Free energy of a mixed-spin Heisenberg cluster of five sites

Quantum spins a, d of size 1/2 and b, c, e of size 3/2 have H = ΣJ S·S′ = a·b + a·d + a·e + b·c + c·d + d·e. With ħ and Boltzmann's constant 1, bound F = −T ln Z at T = 1.

Bounds are rounded outwards (lower ones down, upper ones up), and the gaps between them come from the printed numbers.

There are 2² × 4³ = 256 states. With X = S(S + 1) = 3/4 and 15/4, the means mₙ of Hⁿ over them are m₁ = 0, m₂ = ΣJ²XX′/3 = (4×(3/4)×(15/4) + (3/4)² + (15/4)²)/3 = 69/8 and, with one triangle, ade, m₃ = (2/3)ΣΠ(JX) − ΣJ³XX′/6 = (2/3)(135/64) − (207/8)/6 = −93/32. Exact integer traces give the next ones as 2871/16, −18855/128, 1262823/256, −3643143/512.

Adding angular momenta, b·(a + c) ≥ −9/2, d·(a + c + e) ≥ −9/4 and a·e ≥ −5/4, so H ≥ −8. Parallel spins give the ceiling 11/2.

Z/256 is the mean over the spectrum of φ(x) = exp(−x), whose derivatives alternate in sign. A Gauss, Radau or Lobatto rule replaces the spectrum by a few weighted nodes with the same first K moments. It fixes none, one or both of those two ends as nodes, and the others are the roots of an orthogonal polynomial. By Hermite's remainder it overestimates Z if it has a node at −8, and otherwise underestimates it.
K = 2: Radau gives (69/581) φ(−8) + (512/581) φ(69/64) ≈ 354.0 + 0.3, so F ≥ −11.416.
   Radau gives (242/311) φ(−69/44) + (69/311) φ(11/2) ≈ 3.733 + 0.001, so F ≤ −6.862.
K = 3: Lobatto gives (480/8459) φ(−8) + 0.78541 φ(−0.5274) + 0.15785 φ(11/2) ≈ 169.2 + 1.3 + 0.0006, so F ≥ −10.684.
   Gauss, from the roots of 184x² + 62x − 1587, gives 0.4714 φ(−3.110) + 0.5286 φ(2.773) ≈ 10.57 + 0.03, so F ≤ −7.906.
K = 4: Radau, from the roots of 155088x² − 231916x − 1031259, gives 0.02850 φ(−8) + 0.5786 φ(−1.937) + 0.3929 φ(3.433) ≈ 84.96 + 4.01 + 0.01, so F ≥ −10.034.
   Radau, from the roots of 13824x² + 43732x − 57957, gives 0.28292 φ(−4.1691) + 0.6151 φ(1.006) + 0.1020 φ(11/2) ≈ 18.293 + 0.225 + 0.0004, so F ≤ −8.463.
K = 5: Lobatto, from the roots of 953846x² + 1544699x − 4775712, gives 0.01422 φ(−8) + 0.3729 φ(−3.189) + 0.5261 φ(1.570) + 0.08678 φ(11/2) ≈ 42.39 + 9.05 + 0.11 + 0.0004, so F ≥ −9.488.
   Gauss, from the roots of x³ + 0.593611x² − 20.6043x − 2.21364, gives 0.19131 φ(−4.7947) + 0.5813 φ(−0.1072) + 0.2274 φ(4.308) ≈ 23.12 + 0.65 + 0.003, so F ≤ −8.713.
K = 6: Radau, from the roots of x³ − 1.2835x² − 17.797x + 10.268, gives 0.0083992 φ(−8) + 0.26900 φ(−3.9219) + 0.5473 φ(0.5641) + 0.1753 φ(4.641) ≈ 25.038 + 13.584 + 0.311 + 0.002, so F ≥ −9.208.
   Radau, from the roots of x³ + 4.380x² − 8.625x − 18.09, gives 0.12105 φ(−5.360) + 0.4409 φ(−1.412) + 0.36616 φ(2.391) + 0.071929 φ(11/2) ≈ 25.75 + 1.81 + 0.03 + 0.0003, so F ≤ −8.862.

Twenty traces took 0.02 s. Gaps are relative to −T ln 256 − F, which is 3.40 at the last row's midpoint, and some odd K are skipped.
K | F ≥ | F ≤ | gap
6 | −9.208 | −8.862 | 10%
7 | −9.033 | −8.912 | 3.6%
8 | −8.973 | −8.933 | 1.2%
9 | −8.951 | −8.939 | 0.35%
10 | −8.9453 | −8.9422 | 0.091%
12 | −8.94299 | −8.94283 | 0.0047%
14 | −8.9428674 | −8.9428623 | 0.00015%
15 | −8.94286360 | −8.94286297 | 1.9×10⁻⁵%
For the lower bound at K = 6, the bond-by-bond floor −19/2 gives −9.476, and the floor −6.48 from a certified diagonalization gives −9.014.

The susceptibility has χT = tr M²e^(−H/T)/Z, with M = ΣSᶻ. The same rules bound that trace, on the spectrum weighted by M², and it is divided by the opposite bound on Z. The mean of M² over all states is ΣX/3 = 17/4, that of M²H is (2/9)ΣJXX′ = 23/4, and higher powers of H give 1331/32, 15391/128, 14493/16, 1608349/512. With K = 12:
T | F ≥ | F ≤ | χT ≥ | χT ≤
4 | −23.259 | −23.258 | 3.000 | 3.001
2 | −13.136 | −13.135 | 2.178 | 2.179
1 | −8.943 | −8.942 | 1.437 | 1.439
1/2 | −7.46 | −7.43 | 0.98 | 1.13
1/4 | −7.30 | −6.87 | 0.14 | 8.89